Lehmann's and Ritz's bounds from two functions for a Coulomb-plus-quadratic potential in three dimensions

(a) A particle in three dimensions has H = −∇² + V with V = r²/20 − 6/r (ħ²/2m = 1). E₀ < E₁ < … are its levels among radial states. Enclose E₀ and E₁ with 2 × 2 matrices.
(b) E₀ < E₁ < … are its levels with angular momentum ℓ = 3. The rest is as in (a).

Bounds, including those on roots, are rounded outwards (lower ones down, upper ones up). Percentage gaps come from the rounded numbers as printed.

(a) Here ∇²ψ = ψ″ + 2ψ′/r, with weight r².

The Coulomb potential V₀ = −8/r has levels eₙ = −16/(n + 1)². Since
  r(V − V₀ − 16/15) = r³/20 − 16r/15 + 2 = (r − 8/3)²(r/20 + 4/15) + 14/135 ≥ 0
min–max gives E₂ ≥ −16/9 + 16/15 = −32/45 > −3/4.

Put K = H + 3/4, and take χ₁ = φ = e^(−3r/2) and χ₂ = rφ. Then Kχ₁ = (r²/20 − 3/2 − 3/r)φ and Kχ₂ = (r³/20 − 3r/2 − 2/r)φ. Averaging over the normalized φ², ⟨rⁿ⁺¹⟩/⟨rⁿ⟩ = (n + 3)/3, so ⟨1/r²⟩ = 9/2, ⟨1/r⟩ = 3/2, ⟨r⟩ = 1, ⟨r²⟩ = 4/3, ⟨r³⟩ = 20/9, ⟨r⁴⟩ = 40/9, ⟨r⁵⟩ = 280/27 and ⟨r⁶⟩ = 2240/81. Then
  A₁₁ = (χ₁, Kχ₁) = ⟨r²/20 − 3/2 − 3/r⟩ = 1/15 − 3/2 − 9/2 = −89/15
  A₁₂ = (χ₁, Kχ₂) = ⟨r³/20 − 3r/2 − 2/r⟩ = 1/9 − 3/2 − 3 = −79/18
  A₂₂ = (χ₂, Kχ₂) = ⟨r⁴/20 − 3r²/2 − 2⟩ = 2/9 − 2 − 2 = −34/9
  B₁₁ = (Kχ₁, Kχ₁) = ⟨r⁴/400 − 3r²/20 − 3r/10 + 9/4 + 9/r + 9/r²⟩ = 1/90 − 1/5 − 3/10 + 9/4 + 27/2 + 81/2 = 10037/180
  B₁₂ = (Kχ₁, Kχ₂) = ⟨r⁵/400 − 3r³/20 − 3r²/20 + 43r/20 + 9/2 + 3/r + 6/r²⟩ = 7/270 − 1/3 − 1/5 + 43/20 + 9/2 + 9/2 + 27 = 20327/540
  B₂₂ = (Kχ₂, Kχ₂) = ⟨r⁶/400 − 3r⁴/20 + 41r²/20 + 6 + 4/r²⟩ = 28/405 − 2/3 + 41/15 + 6 + 18 = 2117/81
and the overlaps are S = [[1, 1], [1, 4/3]]. A is negative definite, with determinant 5107/1620.

Write E = −3/4 − s. Ritz's det(A + sS) = 0 is 540s² − 4716s + 5107 = 0, with roots of at least 7.4667 and 1.2666. Lehmann's det(B + sA) = 0 is 919260s² − 10295580s + 11779651 = 0, with roots of at most 9.9064 and 1.2936. The latter is Ritz's method for 1/K on the vectors Kχ, and gives lower bounds on E₀ and E₁, since K has no third negative level.

So −10.6564 ≤ E₀ ≤ −8.2167 and −2.0436 ≤ E₁ ≤ −2.0166, gaps of 35% and 0.39% of the numerical spacing. The uncertified numerical values are −8.98339 and −2.03547.

(b) Writing ψ = r³Yf(r), with Y a spherical harmonic, makes f a radial function in 9 dimensions, with ∇²f = f″ + 8f′/r and weight r⁸.

The isotonic potential V₀ = 121r²/2500 − 216/(25r²) has levels eₙ = (11/50)(4n + 29/5). Since
  r²(V − V₀ + 21/20) = r⁴/625 + 21r²/20 − 6r + 216/25 = (25/24)(r − 72/25)² + r⁴/625 + r²/120 ≥ 0
min–max gives E₂ ≥ 759/250 − 21/20 = 993/500 > 39/20.

Put K = H − 39/20, and take χ₁ = φ = r e^(−3r/2) and χ₂ = rφ. Then Kχ₁ = (r²/20 − 21/5 + 9/r − 8/r²)φ and Kχ₂ = (r³/20 − 21r/5 + 12 − 18/r)φ. Averaging over the normalized φ², ⟨rⁿ⁺¹⟩/⟨rⁿ⟩ = (n + 11)/3, so ⟨1/r⁴⟩ = 9/560, ⟨1/r³⟩ = 3/80, ⟨1/r²⟩ = 1/10, ⟨1/r⟩ = 3/10, ⟨r⟩ = 11/3, ⟨r²⟩ = 44/3, ⟨r³⟩ = 572/9, ⟨r⁴⟩ = 8008/27, ⟨r⁵⟩ = 40040/27 and ⟨r⁶⟩ = 640640/81. Then
  A₁₁ = (χ₁, Kχ₁) = ⟨r²/20 − 21/5 + 9/r − 8/r²⟩ = 11/15 − 21/5 + 27/10 − 4/5 = −47/30
  A₁₂ = (χ₁, Kχ₂) = ⟨r³/20 − 21r/5 + 12 − 18/r⟩ = 143/45 − 77/5 + 12 − 27/5 = −253/45
  A₂₂ = (χ₂, Kχ₂) = ⟨r⁴/20 − 21r²/5 + 12r − 18⟩ = 2002/135 − 308/5 + 44 − 18 = −2804/135
  B₁₁ = (Kχ₁, Kχ₁) = ⟨r⁴/400 − 21r²/50 + 9r/10 + 421/25 − 378/(5r) + 741/(5r²) − 144/r³ + 64/r⁴⟩ = 1001/1350 − 154/25 + 33/10 + 421/25 − 567/25 + 741/50 − 27/5 + 36/35 = 23531/9450
  B₁₂ = (Kχ₁, Kχ₂) = ⟨r⁵/400 − 21r³/50 + 21r²/20 + 817r/50 − 441/5 + 1086/(5r) − 258/r² + 144/r³⟩ = 1001/270 − 2002/75 + 77/5 + 8987/150 − 441/5 + 1629/25 − 129/5 + 27/5 = 5999/675
  B₂₂ = (Kχ₂, Kχ₂) = ⟨r⁶/400 − 21r⁴/50 + 6r³/5 + 396r²/25 − 504r/5 + 1476/5 − 432/r + 324/r²⟩ = 8008/405 − 28028/225 + 1144/15 + 5808/25 − 1848/5 + 1476/5 − 648/5 + 162/5 = 65186/2025
and the overlaps are S = [[1, 11/3], [11/3, 44/3]]. A is negative definite, with determinant 377/405.

Write E = 39/20 − s. Ritz's det(A + sS) = 0 is 495s² − 1020s + 377 = 0, with roots of at least 1.5779 and 0.4826. Lehmann's det(B + sA) = 0 is 8906625s² − 21215685s + 11197862 = 0, with roots of at most 1.5926 and 0.7895.

So 0.3574 ≤ E₀ ≤ 0.3721 and 1.1605 ≤ E₁ ≤ 1.4674, gaps of 1.4% and 30% of the numerical spacing. The uncertified numerical values are 0.36357 and 1.39930.